A lower bound worked in full for chlorine nitrate (NClO₃), (4e, 4o)

The model geometry is planar Cs, with these bond lengths in Å: Cl–O1 1.69; N–O1 1.44; N–O2 1.17; N–O3 1.17. Angles: O2–N–O1 110°, O3–N–O1 116°, Cl–O1–N 116°. Dihedral: O2–N–O1–Cl 180°. H is the Coulomb Hamiltonian of 4 electrons in the 4 natural orbitals of a ¹A′ CASSCF/def2-SVP solution, with 22 inner orbitals (18 a′, 4 a″) kept full.

Orbitals (Cs labels; main atomic weights):
1 (a′): σ(N–O2); O2 2p 56%, N 2p 27%
2 (a″): mixed π; O2 2p 69%, N 2p 20%
3 (a″): π*(N–O2, N–O3); N 2p 44%, O2 2p 29%
4 (a′): σ*(N–O2); O2 2p 33%, N 2s 24%, N 2p 22%

With E_pq = Σ_σ a†_pσ a_qσ, and leaving out the constant energy of the nuclei and inner orbitals, H = Σ h_pq E_pq + ½ Σ (pq|rs)(E_pq E_rs − δ_qr E_ps). The integrals below, rounded to whole millihartrees (mEh), define this finite model, whose lower bounds say nothing about the continuum. Those not related to them by permutation symmetry are zero.
h₁₁ = −3086, h₂₂ = −2403, h₃₃ = −1894, h₄₄ = −1861, h₁₄ = 183, h₂₃ = 316
(11|11) = 814, (22|22) = 603, (33|33) = 594, (44|44) = 882, (11|22) = 616, (11|33) = 602, (11|44) = 818, (22|33) = 566, (22|44) = 648, (33|44) = 650
(12|12) = 42, (13|13) = 26, (14|14) = 214, (23|23) = 187, (24|24) = 34, (34|34) = 50
(11|14) = −31, (11|23) = −79, (12|13) = 8, (12|24) = −6, (12|34) = 40, (13|24) = 23, (13|34) = 14, (14|22) = −82, (14|23) = 156, (14|33) = −18, (14|44) = −59, (22|23) = −134, (23|33) = −60, (23|44) = −102, (24|34) = −3

Enclose its lowest singlet energy E by a trial state and a certificate short enough to check.

Energy bounds are rounded outwards (lower ones down, upper ones up), and floors on eigenvalues and the certificate's constant are rounded down. Gaps come from the printed energies.

The determinant Φ with occupations |2200⟩ has E₀ = 2h₁₁ + 2h₂₂ + (11|11) + (22|22) + 4(11|22) − 2(12|12) = −7181. These orthogonal functions have its spin:
E₃₂E₄₁Φ, with squared norm 4 and coupling to Φ −2(13|24) + 4(14|23) = 578
E₃₂²Φ/2, with coupling to Φ (23|23) = 187, lies −2h₂₂ + 2h₃₃ − (22|22) + (33|33) − 4(11|22) + 4(11|33) + 2(12|12) − 2(13|13) = 985 above it
E₄₁²Φ/2, with coupling to Φ (14|14) = 214
E₃₁²E₄₂²Φ/4, with coupling to Φ 0
On Φ and these, H − E₀ has the lower triangle [0; 578, 8648; 187, 544, 985; 214, 544, 0, 2662; 0, 578, 214, 187, 3647]. The coefficients 1, −0.05, −0.15, −0.07, 0.02 give E ≤ −7181 − 76.5705/1.0378 ≤ −7254.78. Full CI, which is numerically exact, gives E ≤ −7257.769, so the correlation energy E₀ − E is 76.769 mEh.

On 4 electrons, H is a sum over pairs of K = (h + h′)/3 + v, where h and h′ act on the pair's two electrons and v is their repulsion. A singlet has on average 3 singlet and 3 triplet pairs. Each costs at least K's lowest eigenvalue for its spin (the D condition). The normalized pair 11 has 2×(−3086)/3 + 814 = −1243.3, and 12 has (−3086 − 2403)/3 + 616 ± 42. Here are K's blocks, as rounded lower triangles, each with a floor on its eigenvalues that was proved by exact elimination.
Singlet 11, 14, 22, 23, 33, 44: [−1243.3; 42.4, −617.0; 42.0, −8.5, −999.0; 11.3, 63.0, −40.5, −679.3; 26.0, 19.8, 187.0, 64.1, −668.7; 214.0, 2.8, 34.0, −4.2, 50.0, −358.7] ≥ −1299.2
Singlet 12, 13, 24, 34: [−1171.7; 34.3, −1032.0; −27.0, 196.0, −739.3; 179.0, 57.0, 0.3, −551.7] ≥ −1228.6
Triplet 12, 13, 24, 34: [−1255.7; 18.3, −1084.0; 15.0, −116.0, −807.3; −133.0, −29.0, 6.3, −651.7] ≥ −1285.7
Triplet 14, 23: [−1045.0; 17.0, −1053.3] ≥ −1066.7
So E ≥ −3×1299.2 − 3×1285.7 = −7754.7, a gap of 647% of the correlation energy.

Holes give the Q condition. The full shell has the Fock elements F₁₁ = −3086 + 814 + 2×616 − 42 + 2×602 − 26 + 2×818 − 214 = 1518, F₂₂ = −2403 + 603 + 2×616 − 42 + 2×566 − 187 + 2×648 − 34 = 1597, F₃₃ = −1894 + 594 + 2×602 − 26 + 2×566 − 187 + 2×650 − 50 = 2073, F₄₄ = −1861 + 882 + 2×818 − 214 + 2×648 − 34 + 2×650 − 50 = 2955, F₁₄ = −115 and F₂₃ = −245, and the energy tr(h + F) = −1101. Its 4 holes have −F for h and the same repulsion, and form 3 singlet and 3 triplet pairs.
Singlet 11, 14, 22, 23, 33, 44: [−198.0; 10.4, −459.0; 42.0, −8.5, −461.7; 11.3, 63.0, −74.0, −470.3; 26.0, 19.8, 187.0, 30.6, −788.0; 214.0, −29.2, 34.0, −4.2, 50.0, −1088.0] ≥ −1143.7
Singlet 12, 13, 24, 34: [−380.3; 10.7, −569.0; −49.7, 196.0, −835.3; 179.0, 34.3, −23.3, −976.0] ≥ −1032.2
Triplet 12, 13, 24, 34: [−464.3; −5.3, −621.0; 37.7, −116.0, −903.3; −133.0, −6.3, −17.3, −1076.0] ≥ −1104.5
Triplet 14, 23: [−887.0; 17.0, −844.3] ≥ −893.0
So E ≥ −1101 − 3×1143.7 − 3×1104.5 = −7845.6, a gap of 766%.

Subtracting squares first does better. Let γ_pq = ⟨E_pq⟩ and Γ_pq,rs = Σ_στ ⟨a†_pσ a†_qτ a_sτ a_rσ⟩ = Γ_qp,sr = Γ_rs,pq in a real state, so that ⟨H⟩ = Σ h_pq γ_pq + ½ Σ (pr|qs) Γ_pq,rs. ‖B‖² is ⟨B†B⟩ summed over any spin components, P†_pq = a†_p↑a†_q↓ + a†_q↑a†_p↓ (one term if p = q), and T†_pq creates a normalized triplet pair.
s₁ = ‖T†₁₄‖² = 3 − 1.5γ₁₁ − 1.5γ₄₄ + 0.5Γ₁₄,₁₄ − 0.5Γ₁₄,₄₁
s₂ = ‖E₁₄ + 0.65E₂₃ + 0.22E₃₂ + 0.17E₄₁‖² = 0.0289γ₁₁ + 0.0484γ₂₂ + 0.4225γ₃₃ + γ₄₄ + 1.0289Γ₁₄,₄₁ + 0.4709Γ₂₃,₃₂ + 0.34Γ₁₁,₄₄ + 0.661Γ₁₂,₄₃ + 1.3748Γ₁₃,₄₂ + 0.286Γ₂₂,₃₃
s₃ = ‖P†₂₂ − 0.4P†₂₃ + 0.17P†₃₃‖² = 1.3489 − 1.16γ₂₂ − 0.1889γ₃₃ + 0.936γ₂₃ + 0.5Γ₂₂,₂₂ + 0.16Γ₂₃,₂₃ + 0.16Γ₂₃,₃₂ + 0.01445Γ₃₃,₃₃ − 0.8Γ₂₂,₂₃ + 0.17Γ₂₂,₃₃ − 0.136Γ₂₃,₃₃
s₄ = ‖P†₁₃ + 0.92P†₁₂ + 0.09P†₃₄‖² = 3.709 − 1.8464γ₁₁ − 0.8464γ₂₂ − 1.0081γ₃₃ − 0.0081γ₄₄ − 0.18γ₁₄ − 1.84γ₂₃ + 0.8464Γ₁₂,₁₂ + 0.8464Γ₁₂,₂₁ + Γ₁₃,₁₃ + Γ₁₃,₃₁ + 0.0081Γ₃₄,₃₄ + 0.0081Γ₃₄,₄₃ + 1.84Γ₁₂,₁₃ + 1.84Γ₁₂,₃₁ + 0.1656Γ₁₂,₃₄ + 0.1656Γ₁₂,₄₃ + 0.18Γ₁₃,₃₄ + 0.18Γ₁₃,₄₃
s₅ = ‖P†₁₁ + 0.12P†₂₂ + 0.1P†₄₄ + 0.04P†₃₃‖² = 1.026 − γ₁₁ − 0.0144γ₂₂ − 0.0016γ₃₃ − 0.01γ₄₄ + 0.5Γ₁₁,₁₁ + 0.0072Γ₂₂,₂₂ + 0.0008Γ₃₃,₃₃ + 0.005Γ₄₄,₄₄ + 0.12Γ₁₁,₂₂ + 0.04Γ₁₁,₃₃ + 0.1Γ₁₁,₄₄ + 0.0048Γ₂₂,₃₃ + 0.012Γ₂₂,₄₄ + 0.004Γ₃₃,₄₄
s₆ = ‖P†₁₂ − 0.93P†₁₃ + 0.09P†₃₄‖² = 3.746 − 1.8649γ₁₁ − γ₂₂ − 0.873γ₃₃ − 0.0081γ₄₄ + 0.1674γ₁₄ + 1.86γ₂₃ + Γ₁₂,₁₂ + Γ₁₂,₂₁ + 0.8649Γ₁₃,₁₃ + 0.8649Γ₁₃,₃₁ + 0.0081Γ₃₄,₃₄ + 0.0081Γ₃₄,₄₃ − 1.86Γ₁₂,₁₃ − 1.86Γ₁₂,₃₁ + 0.18Γ₁₂,₃₄ + 0.18Γ₁₂,₄₃ − 0.1674Γ₁₃,₃₄ − 0.1674Γ₁₃,₄₃
s₇ = ‖E₁₄ − 0.7E₂₃ − 0.16E₂₂ + 0.15E₁₁‖² = 0.0225γ₁₁ + 0.0256γ₂₂ + 0.49γ₃₃ + γ₄₄ + 0.3γ₁₄ + 0.224γ₂₃ + 0.0225Γ₁₁,₁₁ − 0.048Γ₁₂,₁₂ + Γ₁₄,₄₁ + 0.0256Γ₂₂,₂₂ + 0.49Γ₂₃,₃₂ + 0.3Γ₁₁,₁₄ − 0.21Γ₁₂,₁₃ − 0.32Γ₁₂,₄₂ − 1.4Γ₁₃,₄₂ + 0.224Γ₂₂,₂₃

In ⟨H⟩ − 227s₁ − 385s₂ − 176.4s₃ − 63.6s₄ − 324s₅ − 55.5s₆ − 121s₇, these coefficients change:
constant: −3×227 − 1.3489×176.4 − 3.709×63.6 − 1.026×324 − 3.746×55.5 ≥ −1695.17
γ₁₁: −3086 + 1.5×227 − 0.0289×385 + 1.8464×63.6 + 324 + 1.8649×55.5 − 0.0225×121 ≈ −2214.42
γ₂₂: −2403 − 0.0484×385 + 1.16×176.4 + 0.8464×63.6 + 0.0144×324 + 55.5 − 0.0256×121 ≈ −2106.11
γ₃₃: −1894 − 0.4225×385 + 0.1889×176.4 + 1.0081×63.6 + 0.0016×324 + 0.873×55.5 − 0.49×121 ≈ −1969.55
γ₄₄: −1861 + 1.5×227 − 385 + 0.0081×63.6 + 0.01×324 + 0.0081×55.5 − 121 ≈ −2022.3
γ₁₄: 366 + 0.18×63.6 − 0.1674×55.5 − 0.3×121 ≈ 331.86
γ₂₃: 632 − 0.936×176.4 + 1.84×63.6 − 1.86×55.5 − 0.224×121 ≈ 453.58
Γ₁₁,₁₁: 407 − 0.5×324 − 0.0225×121 ≈ 242.28
Γ₁₂,₁₂: 616 − 0.8464×63.6 − 55.5 + 0.048×121 ≈ 512.48
Γ₁₂,₂₁: 42 − 0.8464×63.6 − 55.5 ≈ −67.33
Γ₁₃,₁₃: 602 − 63.6 − 0.8649×55.5 ≈ 490.4
Γ₁₃,₃₁: 26 − 63.6 − 0.8649×55.5 ≈ −85.6
Γ₁₄,₁₄: 818 − 0.5×227 = 704.5
Γ₁₄,₄₁: 214 + 0.5×227 − 1.0289×385 − 121 ≈ −189.63
Γ₂₂,₂₂: 301.5 − 0.5×176.4 − 0.0072×324 − 0.0256×121 ≈ 207.87
Γ₂₃,₂₃: 566 − 0.16×176.4 ≈ 537.78
Γ₂₃,₃₂: 187 − 0.4709×385 − 0.16×176.4 − 0.49×121 ≈ −81.81
Γ₃₃,₃₃: 297 − 0.01445×176.4 − 0.0008×324 ≈ 294.19
Γ₃₄,₃₄: 650 − 0.0081×63.6 − 0.0081×55.5 ≈ 649.04
Γ₃₄,₄₃: 50 − 0.0081×63.6 − 0.0081×55.5 ≈ 49.04
Γ₄₄,₄₄: 441 − 0.005×324 = 439.38
Γ₁₁,₁₄: −62 − 0.3×121 = −98.3
Γ₁₁,₂₂: 42 − 0.12×324 = 3.12
Γ₁₁,₃₃: 26 − 0.04×324 = 13.04
Γ₁₁,₄₄: 214 − 0.34×385 − 0.1×324 = 50.7
Γ₁₂,₁₃: −158 − 1.84×63.6 + 1.86×55.5 + 0.21×121 ≈ −146.38
Γ₁₂,₃₁: 16 − 1.84×63.6 + 1.86×55.5 ≈ 2.21
Γ₁₂,₃₄: 46 − 0.1656×63.6 − 0.18×55.5 ≈ 25.48
Γ₁₂,₄₂: −164 + 0.32×121 = −125.28
Γ₁₂,₄₃: 312 − 0.661×385 − 0.1656×63.6 − 0.18×55.5 ≈ 36.99
Γ₁₃,₃₄: 28 − 0.18×63.6 + 0.1674×55.5 ≈ 25.84
Γ₁₃,₄₂: 312 − 1.3748×385 + 1.4×121 ≈ −47.9
Γ₁₃,₄₃: −36 − 0.18×63.6 + 0.1674×55.5 ≈ −38.16
Γ₂₂,₂₃: −268 + 0.8×176.4 − 0.224×121 ≈ −153.98
Γ₂₂,₃₃: 187 − 0.286×385 − 0.17×176.4 − 0.0048×324 ≈ 45.35
Γ₂₂,₄₄: 34 − 0.012×324 ≈ 30.11
Γ₂₃,₃₃: −120 + 0.136×176.4 ≈ −96.01
Γ₃₃,₄₄: 50 − 0.004×324 ≈ 48.7
Sharing each, unrounded, among its equal moments gives new integrals, and a new K.
Singlet 11, 14, 22, 23, 33, 44: [−991.72; 8.71, −897.36; 3.12, −8.49, −988.33; 11.31, 63.00, −1.97, −902.59; 13.04, 19.80, 45.35, 39.02, −724.65; 50.70, −5.22, 30.11, −4.24, 48.70, −469.44] ≥ −998.12
Singlet 12, 13, 24, 34: [−995.03; 3.51, −989.86; −13.33, 16.05, −694.14; 31.24, 49.15, −29.40, −632.54] ≥ −998.10
Triplet 12, 13, 24, 34: [−860.37; 1.30, −818.65; 1.33, 63.95, −762.14; −5.76, −23.31, −23.40, −730.61] ≥ −860.73
Triplet 14, 23: [−518.11; 17.00, −738.97] ≥ −740.28
So E ≥ −1695.17 − 3×998.12 − 3×860.73 = −7271.72, a gap of 18%, and with the short trial state −7271.72 ≤ E ≤ −7254.78.

What each square buys, with the weights optimized afresh each time:
square | E ≥ with those up to it | E ≥ with all but it
s₁ | −7543 | −7456.6
s₂ | −7392.5 | −7454.7
s₃ | −7391.6 | −7319.7
s₄ | −7370.1 | −7371.4
s₅ | −7357.9 | −7358.3
s₆ | −7291.5 | −7357.9
s₇ | −7271.4 | −7291.5

A semidefinite program over all squares of aa, a†a† and a†a (DQG) certifies −7259.574 (a gap of 2.4%, in 0.06 s). Adding T1 and T2′, the sums of two squares of cubic operators whose three-electron terms cancel, gives −7257.852 (a gap of 0.11%, in 0.2 s).